An angle-dependent inverse-square term in two dimensions

(a) In polar coordinates in two dimensions, let K = −∇² + 4r² + V(θ)/r² with V = 3 − (1/10) cos 2θ (ħ²/2m = 1). Decide whether K is bounded below, and if so enclose its lowest energy E₀.
(b) As in (a), with V = 3 − (1/5) cos 2θ.

Bounds are rounded outwards (lower ones down, upper ones up). Gaps and percentages come from the rounded numbers as printed.

(a) Let Λ be the lowest level of the angular operator H = −d²/dθ² + V. The radial problem has Λ/r², so by Hardy's inequality K is bounded below if Λ > 0, and not if Λ < 0. The ground state of H has no node, so work among states even in θ. With c = cos θ ∈ [−1, 1], V = 31/10 − c²/5.

For real W(θ), integrating ‖ψ′ + Wψ‖² by parts gives H = A†A + U, with A = d/dθ + W and U = V + W′ − W². As A†A ≥ 0, Λ ≥ inf U, and a number lies under U if the difference can be written with no negative term. With W = ac sin θ, U = a²c⁴ + (−a² + 2a − 1/5)c² + 31/10 − a, and inf U is largest near a = 0.0998. For W = (c/10) sin θ,
  W′ = c²/5 − 1/10 and W² = c²/100 − c⁴/100
  U = c⁴/100 − c²/100 + 3
  U − 1199/400 = c⁴/100 − c²/100 + 1/400 = (1/100)(c² − 1/2)² ≥ 0
so Λ ≥ 1199/400 = 2.9975.

Take ψ = 1 + c²/20, so that ψ′ = −(c/10) sin θ. Averaging over the normalized measure, ⟨cⁿ⁺²⟩/⟨cⁿ⟩ = (n + 1)/(n + 2) and odd moments vanish, so ⟨c²⟩ = 1/2, ⟨c⁴⟩ = 3/8 and ⟨c⁶⟩ = 5/16. Then
  norm = ⟨c⁴/400 + c²/10 + 1⟩ = 3/3200 + 1/20 + 1 = 3363/3200
  kinetic = ⟨−c⁴/100 + c²/100⟩ = −3/800 + 1/200 = 1/800
  potential = ⟨−c⁶/2000 − 49c⁴/4000 + 11c²/100 + 31/10⟩ = −1/6400 − 147/32000 + 11/200 + 31/10 = 12601/4000
and Λ ≤ (1/800 + 12601/4000)/(3363/3200) = 16808/5605 < 2.99876.

So K is bounded below. Its Friedrichs extension has E₀ = 4(1 + √Λ), which increases with Λ: E₀ ≥ 4(1 + √(1199/400)) = 4 + √1199/5 > 10.92531 and E₀ ≤ 4(1 + √(16808/5605)) < 10.92677.

So 10.92531 ≤ E₀ ≤ 10.92677, a gap of 0.013% of E₀ itself. Numerically (uncertified) E₀ ≈ 10.926760. On the same scale the lower bound misses it by 0.013%, and the upper by under 0.0001%.

(b) With c = cos θ ∈ [−1, 1], V = 16/5 − 2c²/5.

With W = ac sin θ, U = a²c⁴ + (−a² + 2a − 2/5)c² + 16/5 − a, and inf U is largest near a = 0.198. For W = (c/5) sin θ,
  W′ = 2c²/5 − 1/5 and W² = c²/25 − c⁴/25
  U = c⁴/25 − c²/25 + 3
  U − 299/100 = c⁴/25 − c²/25 + 1/100 = (1/25)(c² − 1/2)² ≥ 0
so Λ ≥ 299/100 = 2.99.

Take ψ = 1 + c²/10, so that ψ′ = −(c/5) sin θ. Averaging over the normalized measure, ⟨cⁿ⁺²⟩/⟨cⁿ⟩ = (n + 1)/(n + 2) and odd moments vanish, so ⟨c²⟩ = 1/2, ⟨c⁴⟩ = 3/8 and ⟨c⁶⟩ = 5/16. Then
  norm = ⟨c⁴/100 + c²/5 + 1⟩ = 3/800 + 1/10 + 1 = 883/800
  kinetic = ⟨−c⁴/25 + c²/25⟩ = −3/200 + 1/50 = 1/200
  potential = ⟨−c⁶/250 − 6c⁴/125 + 6c²/25 + 16/5⟩ = −1/800 − 9/500 + 3/25 + 16/5 = 13203/4000
and Λ ≤ (1/200 + 13203/4000)/(883/800) = 13223/4415 < 2.99502.

So K is bounded below. Its Friedrichs extension has E₀ = 4(1 + √Λ), which increases with Λ: E₀ ≥ 4(1 + √(299/100)) = 4 + 2√299/5 > 10.91664 and E₀ ≤ 4(1 + √(13223/4415)) < 10.92245.

So 10.91664 ≤ E₀ ≤ 10.92245, a gap of 0.053% of E₀ itself. Numerically (uncertified) E₀ ≈ 10.922434. On the same scale the lower bound misses it by 0.053%, and the upper by 0.00015%.